Local-energy lower bounds in the S sector of charges −2, −1, +3 with masses 1, 1, 1

Particles 1, 2 and 3 have charges −2, −1, +3 and masses 1, 1, 1, and move in continuous space. With ħ = 1,
H = p₁²/2 + p₂²/2 + p₃²/2 − 6/r₁ − 3/r₂ + 2/r₁₂,
where r₁ and r₂ are measured from particle 3 and p₃ = −p₁ − p₂.
The S sector has L = 0 and even parity. Its continuum starts at E∞ = −9, the 1s energy of the pair (1, 3), whose reduced mass is 0.5. Bound the bottom E₁ of its spectrum from below without knowing any higher level, with gaps relative to the binding energy B = E∞ − E₁.

Bounds and the final range are rounded outwards (lower ends down, upper ends up). Gaps come from the printed numbers.

Barta's inequality. Take φ = exp(−S), which needn't be normalizable. Writing ψ = φf gives ⟨H⟩ = ∫ |φ|² Σᵢ|∇ᵢf|²/(2mᵢ) + ⟨Hφ/φ⟩, so E₁ is at least the infimum of the local energy Hφ/φ = V + Σᵢ(ΔᵢS − |∇ᵢS|²)/(2mᵢ). The poles of the potential V cancel if S's slope in each distance is exactly that pair's reduced mass times its attraction, here 0.5 × 6, 0.5 × 3 and −0.5 × 2. That gives S₀ = 3r₁ + 1.5r₂ − r₁₂ and, with θᵢ the angle at particle i,
Hφ/φ = −12.25 + 3 cos θ₁ + 1.5 cos θ₂ − 4.5 cos θ₃.
This is least on a straight line, since a stationary triangle would need all three cosines' coefficients to share a strict sign. With particle 1, 2 or 3 in the middle it is −18.25, −15.25 or −3.25, so E₁ ≥ −18.25. Dropping the repulsion and p₃² gives −22.5, which is worse. From above, 140 Hylleraas terms give E₁ ≤ −9.3904, which sets the scale B ≈ 0.3904.

Cubic corrections. Take S = S₀ + P/(ℓ² + r₁² + r₂²) with ℓ = 0.7, where the cubic P leaves those slopes unchanged wherever two particles meet. Hφ/φ is concave in P, so the best P solves a convex problem. Its terms were dropped one at a time, always the one least missed on a sample of triangles. The table admits them in the reverse order, and gives the best bound so far:
term added | E₁ ≥ | gap/B
r₁₂² | −18.25 | 23
r₂(r₁² − r₁₂²) | −15.75 | 16
r₁³ | −13.91 | 12
[r₁r₂(r₁ + r₂ − r₁₂) + r₁₂(r₁² + r₂²)/2] | −13.35 | 10
r₁₂³ | −13.3 | 10
r₂³ | −13.18 | 9.7
r₁(r₂² − r₁₂²) | −12.02 | 6.7
r₁² | −11.72 | 6.0
r₂² | −11.49 | 5.4
r₁₂(r₁² − r₂²) | −11.47 | 5.3
With all the terms, ℓ = 0.3 gives −12.06, ℓ = 2 gives −12.36 and ℓ = 6 gives −15.23.

Certificates. Clearing denominators turns Hφ/φ − E into a polynomial of degree 11, and its Bernstein coefficients are checked to be nonnegative on boxes of size and shape that cover all triangles, however large. With P's coefficients rounded, which can cost a little,
P = 0.71r₁₂² − 0.61r₂(r₁² − r₁₂²) proves E₁ ≥ −15.77;
P = 0.53r₁₂² − 0.85r₁³ − 0.44r₂(r₁² − r₁₂²) + 0.2[r₁r₂(r₁ + r₂ − r₁₂) + r₁₂(r₁² + r₂²)/2] proves E₁ ≥ −13.38;
P = 0.5r₁² + 0.3r₂² + 0.43r₁₂² − 1.4r₁³ − 0.63r₂³ − 0.5r₁₂³ − 0.86r₁(r₂² − r₁₂²) − 1.1r₂(r₁² − r₁₂²) + 1.2[r₁r₂(r₁ + r₂ − r₁₂) + r₁₂(r₁² + r₂²)/2] proves E₁ ≥ −11.56. On a few triangles, the local energy of S₀ compares as follows with that for the last P, whose three parts use the unrounded slopes:
r₁, r₂, r₁₂ | Hφ/φ for S₀ | S's three slopes | V | terms linear in S | quadratic term | Hφ/φ
0.2, 0.4, 0.2 | −18.3 | 3.07, 1.51, −0.448 | −27.5 | 34.4 | −17.2 | −10.3
0.2, 0.4, 0.4 | −11.3 | 3.06, 1.60, −0.105 | −32.50 | 37.47 | −12.94 | −7.97
0.2, 0.4, 0.6 | −3.3 | 3.13, 1.76, 0.0643 | −34.2 | 39.9 | −7.7 | −2.0
0.4, 0.2, 0.2 | −15.3 | 2.69, 1.62, −0.476 | −20.00 | 24.86 | −13.94 | −9.08
0.4, 0.6, 0.8 | −7.8 | 2.70, 1.42, 0.345 | −17.5 | 16.2 | −9.6 | −10.9
0.6, 0.8, 1 | −9.3 | 2.34, 1.25, 0.460 | −11.8 | 9.2 | −8.3 | −10.9
0.8, 1, 0.2 | −18.3 | 2.45, 1.36, −0.600 | −0.5 | 3.5 | −12.2 | −9.2
1, 0.4, 0.8 | −12.9 | 1.66, 1.70, 0.227 | −11.00 | 12.20 | −7.75 | −6.55

What holds the cubic bound down at ℓ = 0.7. The dual optimum (uncertified) is a distribution over the triangles where Hφ/φ is least. Each row merges nearby triangles and shows the heaviest:
weight | r₁, r₂, r₁₂
50% | 0.48, 0.88, 1.13
17% | 0.307, 0.311, 0.004 (flat)
15% | infinitely large, as 1.00 : 1.00 : ≈ 0 (flat)
11% | infinitely large, as ≈ 0 : 1.00 : 1.00 (flat)
4% | ≈ 0, 0.758, 0.758 (flat)
3% | 0.553, ≈ 0, 0.553 (flat)
< 1% | all others

Higher degrees. Take S = S₀ + P/(ℓ² + r₁² + r₂²)ⁿ, with P of degree 2n + 1 and ℓ from a coarse scan:
n | coefficients | ℓ | E₁ ≥ | gap/B | seconds
1 | 10 | 0.7 | −11.47 | 5.3 | 0.6
2 | 40 | 0.7 | −9.588 | 0.51 | 4
3 | 98 | 0.5 | −9.424 | 0.086 | 40
So −9.424 ≤ E₁ ≤ −9.3904. The binding energy lies between 0.3904 and 0.4240.